Density-matrix bounds for the borylmethyl cation (H₂BCH₂⁺) as the B–C bond stretches, (6e, 8o)

The model geometry is C2v, with these bond lengths in Å: B–C 1.48; C–H1, C–H2 1.10; B–H3, B–H4 1.21. Angles: H1–C–B 123°, H3–B–C 120°. Dihedral: H1–C–B–H3 90°. From there B–C is set to r = 1.3, 1.48, 1.8, 2.1, 2.5, 3 and 3.7 Å, the pieces moving rigidly. At each point H is the Coulomb Hamiltonian of 6 electrons in the 8 natural orbitals of a ¹A₁ CASSCF/cc-pVDZ solution, with 4 inner orbitals (3 a₁, 1 b₁) kept full. This finite model is defined by its integrals in double precision, and its lower bounds say nothing about the continuum.

Orbitals at 1.48 Å (C2v labels; main atomic weights):
1 (a₁): σ(B–C); B 2s 35%, C 2p 32%, H3/H4 1s 14%
2 (a₁): σ(B–C, B–H); B 2p 38%, H3/H4 1s 34%
3 (b₂): σ(B–H); B 2p 53%, H3/H4 1s 37%
4 (b₂): mixed; C 2p 49%, H3/H4 1s 38%
5 (a₁): σ*(B–H); H3/H4 1s 50%, B 2s 37%
6 (a₁): σ*(B–C); B 2p 42%, C 2p 18%, C 2s 18%
7 (b₂): mixed; B 2p 34%, C 2p 27%, non-valence 14%
8 (b₁): B 2p

E(r) is H's lowest singlet eigenvalue, in millihartree (mEh) from −64.514 hartree. The correlation energy will mean its depth below the restricted Hartree–Fock solution of H that is reached from Φ, the closed-shell determinant of these orbitals with most weight in that state. How do the lower bounds hold up along this path, and do MP2 or coupled cluster fall below them?

Energy bounds are rounded outwards (lower ones down, upper ones up), and MP2, CCSD and CCSD(T) energies towards E. The bounds' gaps, and the percentages that follow, come from the printed numbers.

⟨H⟩ is linear in the one- and two-electron density matrices (the moments), so its minimum under conditions that every state obeys is a lower bound, here certified in interval arithmetic. The minimizing moments are called the optimum. With annihilators a, occupations n = a†a and their total N, ⟨B†B⟩ ≥ 0 for any linear combination B of monomials aa (D), a†a† (Q) or a†a (G). For aaa (T1) or a†aa (T2), the three-electron terms cancel in ⟨B†B + BB†⟩ ≥ 0. The moments are spin-invariant, and obey the sum rules ⟨X(N − 6)⟩ = ⟨XS_z⟩ = 0 for X = 1 or a†a.

Full CI gives the trial state Ψ (¹A₁), which is numerically exact, so the gaps below are the lower bounds' own slack.
r | natural occupations | weight of Φ | correlation energy | E ≤
1.3 Å | 1.99 1.96 1.96 0.05 0.02 0.01 0.01 0.01 | 0.95 | 64.8 | −29.293
1.48 Å | 1.98 1.96 1.96 0.04 0.02 0.01 0.01 0.01 | 0.96 | 63.9 | −65.004
1.8 Å | 1.98 1.97 1.96 0.03 0.03 0.02 0.01 0.01 | 0.96 | 64.3 | −46.554
2.1 Å | 1.98 1.97 1.95 0.04 0.02 0.02 0.02 0.01 | 0.95 | 67.0 | −9.505
2.5 Å | 1.97 1.97 1.92 0.05 0.03 0.02 0.02 0.01 | 0.94 | 70.8 | 34.642
3 Å | 1.97 1.97 1.91 0.06 0.04 0.02 0.02 0.01 | 0.93 | 72.6 | 75.116
3.7 Å | 1.97 1.97 1.92 0.06 0.03 0.02 0.02 0.01 | 0.93 | 70.9 | 109.047

Lower bounds, with each gap as a share of the correlation energy:
r | DQ | DQG | DQG+T1 | DQG+T1+T2
1.3 Å | −170.9 (219%) | −40.43 (17%) | −35.17 (9.1%) | −29.537 (0.38%)
1.48 Å | −211.9 (230%) | −77.48 (20%) | −71.27 (9.8%) | −65.285 (0.44%)
1.8 Å | −191.9 (226%) | −59.11 (20%) | −52.55 (9.3%) | −46.820 (0.41%)
2.1 Å | −170.9 (241%) | −20.01 (16%) | −14.52 (7.5%) | −9.706 (0.30%)
2.5 Å | −206 (340%) | 26.81 (11%) | 30.94 (5.2%) | 34.512 (0.18%)
3 Å | −255 (455%) | 69.16 (8.2%) | 72.72 (3.3%) | 75.030 (0.12%)
3.7 Å | −281 (550%) | 104.16 (6.9%) | 107.902 (1.6%) | 109.006 (0.058%)
mean seconds | 0.07 | 0.1 | 0.3 | 2.3

Next is the DQG optimum, uncertified. An eigenvalue is the least value of a condition's mean square over B with coefficients of norm 1 (– if above −10⁻⁵).
r | DQG gap | largest difference from Ψ's occupations | T1 eigenvalue | T2 eigenvalue | gap closed by T1
1.3 Å | 11.137 | 0.0067 | −0.0044 | −0.0080 | 47%
1.48 Å | 12.476 | 0.0082 | −0.0067 | −0.010 | 50%
1.8 Å | 12.556 | 0.011 | −0.010 | −0.014 | 52%
2.1 Å | 10.505 | 0.012 | −0.0098 | −0.014 | 52%
2.5 Å | 7.832 | 0.012 | −0.0073 | −0.013 | 53%
3 Å | 5.956 | 0.016 | −0.0065 | −0.010 | 60%
3.7 Å | 4.887 | 0.021 | −0.0081 | −0.014 | 77%

At 1.48 Å, Ψ has the leading weights |22200000⟩ 0.956, |22020000⟩ 0.0075, |21111000⟩ 0.0054 (digits are occupations of that point's natural orbitals, in order). The DQG optimum violates T1, for example on orbitals 1 [σ(B–C)], 2 [σ(B–C, B–H)], 3 [σ(B–H)], 4 [mixed] and 6 [σ*(B–C)]. Take B₁ = a₃↑a₂↑a₁↓ and B₂ = a₆↑a₄↑a₁↓ (braces are anticommutators).
rounded mean of | Ψ | DQG
{B₁†, B₁} = n₁↓n₂↑n₃↑ + (1−n₁↓)(1−n₂↑)(1−n₃↑) = 1 − n₁↓ − n₂↑ − n₃↑ + n₁↓n₂↑ + n₁↓n₃↑ + n₂↑n₃↑ | 0.9619 | 0.9687
{B₂†, B₂} = n₁↓n₄↑n₆↑ + (1−n₁↓)(1−n₄↑)(1−n₆↑) | 0.0054 | −0.0003
{B₁†, B₂} = [n₁↓ + (1−n₁↓)]a†₂↑a†₃↑a₆↑a₄↑ = a†₂↑a†₃↑a₆↑a₄↑ | −0.0295 | −0.0426
The last column's −0.0003 for B₂ is already impossible, and the cross term makes it worse. For B = B₁ + 14B₂, ⟨B†B + BB†⟩ = 0.9687 − 196×0.0003 − 28×0.0426 = −0.2829, against 1.1943 in Ψ. Alone, this 2×2 block gives E ≥ −77.35, closing 1.0% of the gap.

That optimum also violates T2, for example on orbitals 1 [σ(B–C)], 2 [σ(B–C, B–H)], 3 [σ(B–H)], 4 [mixed] and 6 [σ*(B–C)]. Take B₁ = a†₄↓a₂↓a₁↑ and B₂ = a†₃↓a₆↓a₁↑.
rounded mean of | Ψ | DQG
{B₁†, B₁} = n₁↑n₂↓(1−n₄↓) + (1−n₁↑)(1−n₂↓)n₄↓ = n₄↓ + n₁↑n₂↓ − n₁↑n₄↓ − n₂↓n₄↓ | 0.9673 | 0.9739
{B₂†, B₂} = n₁↑(1−n₃↓)n₆↓ + (1−n₁↑)n₃↓(1−n₆↓) | 0.0061 | −0.0008
{B₁†, B₂} = [n₁↑ + (1−n₁↑)]a†₂↓a†₃↓a₆↓a₄↓ = a†₂↓a†₃↓a₆↓a₄↓ | −0.0295 | −0.0426
The last column's −0.0008 for B₂ is already impossible, and the cross term makes it worse. For B = B₁ + 14B₂, ⟨B†B + BB†⟩ = 0.9739 − 196×0.0008 − 28×0.0426 = −0.3757, against 1.3369 in Ψ. Alone, this 2×2 block gives E ≥ −77.35, closing 1.0% of the gap.

At 1.8 Å, where the DQG gap is largest in mEh, Ψ has the leading weights |22200000⟩ 0.955, |22002000⟩ 0.0050, |22020000⟩ 0.0042. The DQG optimum violates T1, for example on orbitals 1 [σ(B–C, B–H)], 2 [σ(B–H)], 3 [σ(B–C)], 4 [mixed] and 5 [σ*(B–C)]. Take B₁ = a₃↑a₂↓a₁↑, B₂ = a₅↑a₄↓a₃↑ and B₃ = a₅↑a₄↓a₁↑.
rounded mean of | Ψ | DQG
{B₁†, B₁} = n₁↑n₂↓n₃↑ + (1−n₁↑)(1−n₂↓)(1−n₃↑) = 1 − n₁↑ − n₂↓ − n₃↑ + n₁↑n₂↓ + n₁↑n₃↑ + n₂↓n₃↑ | 0.9607 | 0.9720
{B₂†, B₂} = n₃↑n₄↓n₅↑ + (1−n₃↑)(1−n₄↓)(1−n₅↑) | 0.0069 | 0.0048
{B₃†, B₃} = n₁↑n₄↓n₅↑ + (1−n₁↑)(1−n₄↓)(1−n₅↑) | 0.0085 | 0.0043
{B₁†, B₂} = [n₃↑ + (1−n₃↑)]a†₁↑a†₂↓a₅↑a₄↓ = a†₁↑a†₂↓a₅↑a₄↓ | 0.0209 | 0.0466
{B₁†, B₃} = [n₁↑ + (1−n₁↑)]a†₂↓a†₃↑a₅↑a₄↓ = a†₂↓a†₃↑a₅↑a₄↓ | −0.0253 | −0.0336
{B₂†, B₃} = [n₄↓n₅↑ − (1−n₄↓)(1−n₅↑)]a†₃↑a₁↑ = −(1 − n₄↓ − n₅↑)a†₃↑a₁↑ | 0.0029 | 0.0032
For B = B₁ − 9B₂ + 8B₃, the last column gives ⟨B†B + BB†⟩ = 0.9720 + 81×0.0048 + 64×0.0043 − 18×0.0466 − 16×0.0336 − 144×0.0032 = −0.2012, against 0.8650 in Ψ. Alone, this 3×3 block gives E ≥ −59.00, closing 0.9% of the gap.

That optimum also violates T2, for example on orbitals 1 [σ(B–C, B–H)], 2 [σ(B–H)] and 6 [σ*(B–C, B–H)]. Take B₁ = a†₁↓a₆↑a₂↑ and B₂ = a†₂↓a₆↑a₁↑.
rounded mean of | Ψ | DQG
{B₁†, B₁} = (1−n₁↓)n₂↑n₆↑ + n₁↓(1−n₂↑)(1−n₆↑) = n₁↓ − n₁↓n₂↑ − n₁↓n₆↑ + n₂↑n₆↑ | 0.0100 | 0.0099
{B₂†, B₂} = n₁↑(1−n₂↓)n₆↑ + (1−n₁↑)n₂↓(1−n₆↑) | 0.0085 | 0.0013
{B₁†, B₂} = −[n₆↑ + (1−n₆↑)]a†₂↑a†₂↓a₁↓a₁↑ = −a†₂↑a†₂↓a₁↓a₁↑ | −0.0045 | −0.0052
In the last column the cross term's size exceeds the Cauchy–Schwarz limit √(0.0099×0.0013) = 0.0036. For B = B₁ + 2B₂, ⟨B†B + BB†⟩ = 0.0099 + 4×0.0013 − 4×0.0052 = −0.0057, against 0.0260 in Ψ. Alone, this 2×2 block gives E ≥ −59.05, closing 0.5% of the gap.

At 3.7 Å, Ψ has the leading weights |22200000⟩ 0.932, |22020000⟩ 0.027, |11201100⟩ 0.0085. The DQG optimum violates T1, for example on orbitals 1, 2 [σ(B–H)], 5 [σ*(B–C, B–H)], 6 [σ*(B–H)] and 8 [B 2p]. Take B₁ = a₈↓a₅↑a₂↑ and B₂ = a₈↓a₆↑a₁↑.
rounded mean of | Ψ | DQG
{B₁†, B₁} = n₂↑n₅↑n₈↓ + (1−n₂↑)(1−n₅↑)(1−n₈↓) = 1 − n₂↑ − n₅↑ − n₈↓ + n₂↑n₅↑ + n₂↑n₈↓ + n₅↑n₈↓ | 0.0091 | 0.0087
{B₂†, B₂} = n₁↑n₆↑n₈↓ + (1−n₁↑)(1−n₆↑)(1−n₈↓) | 0.0063 | 0.0009
{B₁†, B₂} = [n₈↓ + (1−n₈↓)]a†₂↑a†₅↑a₆↑a₁↑ = a†₂↑a†₅↑a₆↑a₁↑ | 0.0061 | 0.0058
In the last column the cross term's size exceeds the Cauchy–Schwarz limit √(0.0087×0.0009) = 0.0028. For B = B₁ − 2B₂, ⟨B†B + BB†⟩ = 0.0087 + 4×0.0009 − 4×0.0058 = −0.0109, against 0.0099 in Ψ. Alone, this 2×2 block, the better of two tried, gives E ≥ 104.36, closing 4.1% of the gap.

MP2, CCSD (iterated from the CISD amplitudes) and CCSD(T) are floating-point values for the same H, on the restricted Hartree–Fock solution that Φ relaxes to.
r | HOMO–LUMO gap (hartree) | MP2 | CCSD | CCSD(T)
1.3 Å | 0.64 | −10.7 | −28.31 | −29.06
1.48 Å | 0.64 | −46.1 | −64.05 | −64.77
1.8 Å | 0.68 | −26.1 | −45.95 | −46.385
2.1 Å | 0.70 | 13.2 | −9.05 | −9.362
2.5 Å | 0.67 | 60.1 | 35.07 | 34.780
3 Å | 0.61 | 102.2 | 75.48 | 75.235
3.7 Å | 0.53 | 136.9 | 109.26 | 109.133
All the values shown lie above the upper bounds, and so above E.

One point's lower bound and another's upper bound enclose E(3.7 Å) − E(1.48 Å), which the trial energies put at 174.051.
conditions | at least | at most | width over that
DQG | 104.16 − (−65.004) = 169.164 | 109.047 − (−77.48) = 186.527 | 10%
DQG+T1 | 107.902 − (−65.004) = 172.906 | 109.047 − (−71.27) = 180.317 | 4.3%
DQG+T1+T2 | 109.006 − (−65.004) = 174.01 | 109.047 − (−65.285) = 174.332 | 0.19%
DQG proves that 1.48 Å is the lowest of these points in this orbital space, whereas DQ cannot rule out 1.3 Å, 1.8 Å, 2.1 Å, 2.5 Å, 3 Å or 3.7 Å.